Thermal correlation of the spin-½ Heisenberg antiferromagnet on the kagome lattice at T = 8

The infinite kagome lattice has sites A, B and C in each cell (x,y). The bonds are A–B, A–B(−1,0), A–C, A–C(0,−1), B–C, B–C(1,−1) and their translates, where a bare letter means cell 0. Each site has Pauli matrices σ = (X, Y, Z), and H is the sum of σᵢ·σⱼ over bonds. Bound ⟨Z₁Z₂⟩, where spin 1 is on A and spin 2 is on B, in any equilibrium state at temperature T = 8 that has all of H's symmetries.

Bounds are rounded outwards (lower ones down, upper ones up), unless marked "about". Gaps come from the printed numbers.

In equilibrium no local operator a can lower the free energy, which gives the energy–entropy balance ⟨a†[H,a]⟩/T ≥ ⟨a†a⟩ ln(⟨a†a⟩/⟨aa†⟩). The right side is convex, and so at least its tangent (1 + t)⟨a†a⟩ − c⟨aa†⟩ whenever c ≥ eᵗ.

Number the nearby sites 3 = B(−1,0), 4 = C, 5 = C(0,−1), 6 = A(1,0), 7 = C(1,−1). Then [H, Z₁] = −2iY₁X₂ + 2iX₁Y₂ − 2iY₁X₃ + 2iX₁Y₃ − 2iY₁X₄ + 2iX₁Y₄ − 2iY₁X₅ + 2iX₁Y₅, and so on. Symmetry, with complex conjugation, reduces the averages needed below to m₁ = ⟨Z₁Z₂⟩, m₂ = ⟨Z₂Z₃⟩ and m₃ = ⟨Z₂Z₅⟩. Each inequality is scaled to whole numbers.

For a lower bound:
The positive operator (1 + X₂X₄)(1 + X₁X₄) gives 1 + 3m₁ ≥ 0.
So m₁ ≥ −1/3.

For an upper bound:
a = X₁X₂ + Y₁Y₂ + Z₁Z₂ has ⟨a†a⟩ = 3 − 6m₁, ⟨aa†⟩ = 3 − 6m₁ and ⟨a†[H,a]⟩ = −48m₁ + 24m₂ + 24m₃, and with t = 0, c = 1 gives −2m₁ + m₂ + m₃ ≥ 0.
a = X₂ − X₁ + iY₁Z₂ − iZ₁Y₂ has ⟨a†a⟩ = 4 + 4m₁, ⟨aa†⟩ = 4 − 12m₁ and ⟨a†[H,a]⟩ = −16 − 96m₁ − 8m₂ − 8m₃, and with t = −1/4, c = 11/14 gives −13 − 171m₁ − 7m₂ − 7m₃ ≥ 0.
Added with weights 6, 1, these make −13 − 183m₁ − m₂ − m₃ ≥ 0. As no m exceeds 1 in size, m₁ ≤ −11/183, about −0.060.

Imposing this for every a on k connected sites, at 12 equally spaced t up to ±1.1, with stationarity and positive density matrices on k + 1 sites, is a semidefinite program. Gaps are relative to the size of a 14-site cluster's uncertified −0.12.
k | shapes of k sites | unknown averages | m₁ ≥ | m₁ ≤ | gap | time
1 | 1 | 1 | −1.000 | 0.003 | 836% | 0.1 s
2 | 1 | 3 | −0.297 | −0.071 | 188% | 0.1 s
3 | 3 | 22 | −0.184 | −0.078 | 88% | 1 s

At k = 3, the range is [−0.334, 0.334] without the balance inequalities, [−0.334, −0.078] with only the negative t, [−0.184, −0.067] with only the positive t, and [−0.189, −0.077] with four t up to ±0.9. Leaving out stationarity changes neither end by as much as 0.001. At other temperatures, with the t spaced to suit, it is [−0.035, −0.027] at T = 32, [−0.080, −0.049] at T = 16, [−0.296, −0.109] at T = 4 and [−0.334, −0.132] at T = 2.